Error bounds on the dipole moment μ_z of NCS

NCS is linear, in the order N–C–S along z. It has N–C = 1.18 Å and C–S = 1.63 Å. Ĥ is the Coulomb Hamiltonian of 9 electrons (20 more are frozen) in 9 orbitals: 9σ² 2π⁴ 3π³ of Hartree–Fock (ROHF) in cc-pVDZ, and the 4 virtual combinations closest to the STO-3G space. Its rounded integrals define a finite-basis problem, not the continuum one. Energies are in mEh, with totals counted from E(ROHF) = −489.805 Eh. The spin-averaged Fock levels are 9σ −580 (75% on N), 2π −550/−522, 3π −408/−256, 4π 286/296, 10σ 366 (52% on S) and 11σ 1117 (52% on C). Percentages are uncertified weights of orbitals on atoms and, below, of vectors in excitations i → a of the ROHF determinant (only the largest are listed).

ψ is the lowest of 2212 ²B₂ states (in C₂v), and A is the dipole moment μ_z, Σqz over all charges q, about the centre of nuclear charge (in D). Operators are projected on these states. Enclose ⟨A⟩ in ψ from the means E, a and standard deviations σ, Δ of Ĥ, A in trial states φ: configuration interaction truncated by excitation rank. A sharp floor under the second level may be used. Bounds are rounded outwards. Widths are taken from the printed bounds; other table entries, intermediate steps and diagnostics use unrounded values.

As an exception, ratios quoted in the text come from the printed numbers. Bounds on sin θ are rounded up, and the worst-case cos θ down.

The one-electron matrix of A has the rounded eigenvalues −4.87, −4.82, −2.46, 2.91, 2.92, 4.64, 8.36, 8.55, 8.57, and the frozen electrons add −20.92. Filling the unrounded ones from either end with 5 up spins and 4 down spins gives A₋ = −36.5 ≤ A ≤ A₊ = 42.3. Shell by shell, ROHF gives −20.924 (frozen electrons) + 2×6.750 (9σ) + 4×3.650 (2π) − 3×1.495 (3π) ≈ 2.69. The determinant's Δ² = 2×3.40² (3π → 4π) + 2×2.40² (9σ → 10σ) + 3.24² (2π → 3π) + 2×2.04² (2π → 4π) + 2.87² (3π → 4π) + 2×1.01² (2π → 4π) + … ≈ 8.11², and its σ² = 394² is 39% 2π² → 4π², 20% 9σ 2π → 4π 11σ and 15% 2π 3π → 4π². The second ²B₂ level (70% 2π → 3π), rounded down, is β = 53. A verified Cholesky factorization of Ĥ − β plus a rank-one term proves that only ψ lies below it (this step needs the whole matrix, and is not timed below).

Write ψ = φ cos θ + χ sin θ, with χ ⊥ φ. Any admixture of levels above β adds to the spread of φ's energy, so (Temple, Eckart) tan θ ≤ σ/(β − E), which for CISD is 123.2/(53 + 95.9): at worst, sin θ = 0.638 and cos θ = 0.7700. If B ⪰ 0 has mean b in φ, Cauchy–Schwarz gives ⟨B⟩ ≥ ⟨ψ|B|φ⟩²/b ≥ (b cos θ − Δ sin θ)²/b for a positive bracket (Weinhold). Here a = 2.49 and Δ = 6.629. For B = A + 36.5 the bracket is 38.99×0.7700 − 6.629×0.638 = 25.79, so ⟨A⟩ ≥ −36.5 + 25.79²/38.99 ≈ −19.5. For B = 42.3 − A the bracket is 39.81×0.7700 − 6.629×0.638 = 26.42, so ⟨A⟩ ≤ 42.3 − 26.42²/39.81 ≈ 24.8.

The same steps for each trial state, with the milliseconds taken to find it, give:
φ | dimension | ms | E | σ | a | Δ | sin θ ≤ | lower | upper
ROHF | 1 | <0.1 | 0.0 | 394 | 2.69 | 8.11 | 0.992 | A₋ | A₊
CIS | 13 | 0.2 | −8.6 | 378 | 2.50 | 7.97 | 0.988 | A₋ | A₊
CISD | 118 | 0.9 | −95.9 | 123 | 2.49 | 6.63 | 0.638 | −19.5 | 24.8
CISDT | 538 | 15 | −97.8 | 107 | 2.50 | 6.58 | 0.579 | −16.5 | 21.7
CISDTQ | 1294 | 210 | −102.3 | 16.9 | 2.47 | 6.43 | 0.109 | 0.6 | 4.4
CISDTQ5 | 1924 | 610 | −102.3 | 10.4 | 2.47 | 6.42 | 0.0670 | 1.4 | 3.6
CISDTQ56 | 2171 | 910 | −102.3 | 0.646 | 2.47 | 6.42 | 0.00417 | 2.41 | 2.53

The ROHF value, 2.692, is first excluded by CISDTQ56, and that proves that correlation in this space lowers ⟨A⟩ by 0.16 to 0.29 D. ⟨A⟩ is positive, as CISDTQ is the first to prove, so that the N end is the negative one. The width at CISDTQ56 is 54% of 0.221, the distance from ROHF's 2.692 to the uncertified true 2.471.

Diagonalization (uncertified) gives E₀ = −102.34 and ⟨A⟩ = 2.471, and locates the slack. For some of the trial states, the table compares the bound on sin θ that an exact E₀ would allow with the true value, and then shows what the error χ is made of and how much it changes ⟨A⟩:
φ | E − E₀ | Eckart's √((E − E₀)/(β − E₀)) | true sin θ | χ | unsigned cosine of χ and (A − a)φ | linear term, sin 2θ ⟨χ, Aφ⟩ | ⟨A⟩ − a
CISD | 6.5 | 0.21 | 0.062 | 52% quadruples | 0.011 | −0.0092 | −0.018
CISDT | 4.6 | 0.18 | 0.047 | 89% quadruples | 0.040 | −0.025 | −0.027
CISDTQ | 0.076 | 0.023 | 0.0047 | 64% 5-fold excitations | 0.053 | 0.0032 | 0.0031
CISDTQ5 | 0.027 | 0.014 | 0.0027 | 98% 6-fold excitations | 0.019 | −0.00065 | −0.00067
CISDTQ56 | 7.8×10⁻⁵ | 0.00071 | 0.00012 | 88% 7-fold excitations | 0.0028 | 4.5×10⁻⁶ | 4.5×10⁻⁶

At CISDT, the bound on sin θ is 12 times the truth: it allows for an error only 155 above E₀, while the root-mean-square excitation is 2260. For CISDT, (A − a)φ is 87% singles and χ mainly quadruples, and taking the two as parallel overstates the linear term 25-fold.

With CISDTQ56's sin θ ≤ 0.00417, other observables are bounded too:
observable | range | ROHF | a | Δ | lower | upper
occupation of 4π, the number of electrons in that shell | [0, 4] | 0 | 0.1326 | 0.478 | 0.1286 | 0.1367
spatial extent, Σr² over the 9 active electrons, about the centre of nuclear charge (in a₀²) | [46.7, 112.5] | 92.46 | 92.12 | 7.75 | 92.05 | 92.19

Varying C–S, with new orbitals, CISDTQ56 gives:
C–S | β − E | σ | sin θ ≤ | range | a | Δ | lower | upper
1.40 Å | 168 | 0.459 | 0.00273 | [−34.7, 38] | 2.419 | 6.64 | 2.382 | 2.456
1.63 Å | 155 | 0.646 | 0.00417 | [−36.5, 42.3] | 2.47 | 6.42 | 2.41 | 2.53
1.90 Å | 176 | 0.866 | 0.00492 | [−36.6, 47.9] | 3.07 | 6.46 | 3.00 | 3.14
2.20 Å | 181 | 1.11 | 0.00615 | [−36.6, 54.8] | 3.79 | 7.01 | 3.69 | 3.88
2.60 Å | 145 | 1.28 | 0.00884 | [−40, 65] | 4.06 | 7.58 | 3.92 | 4.20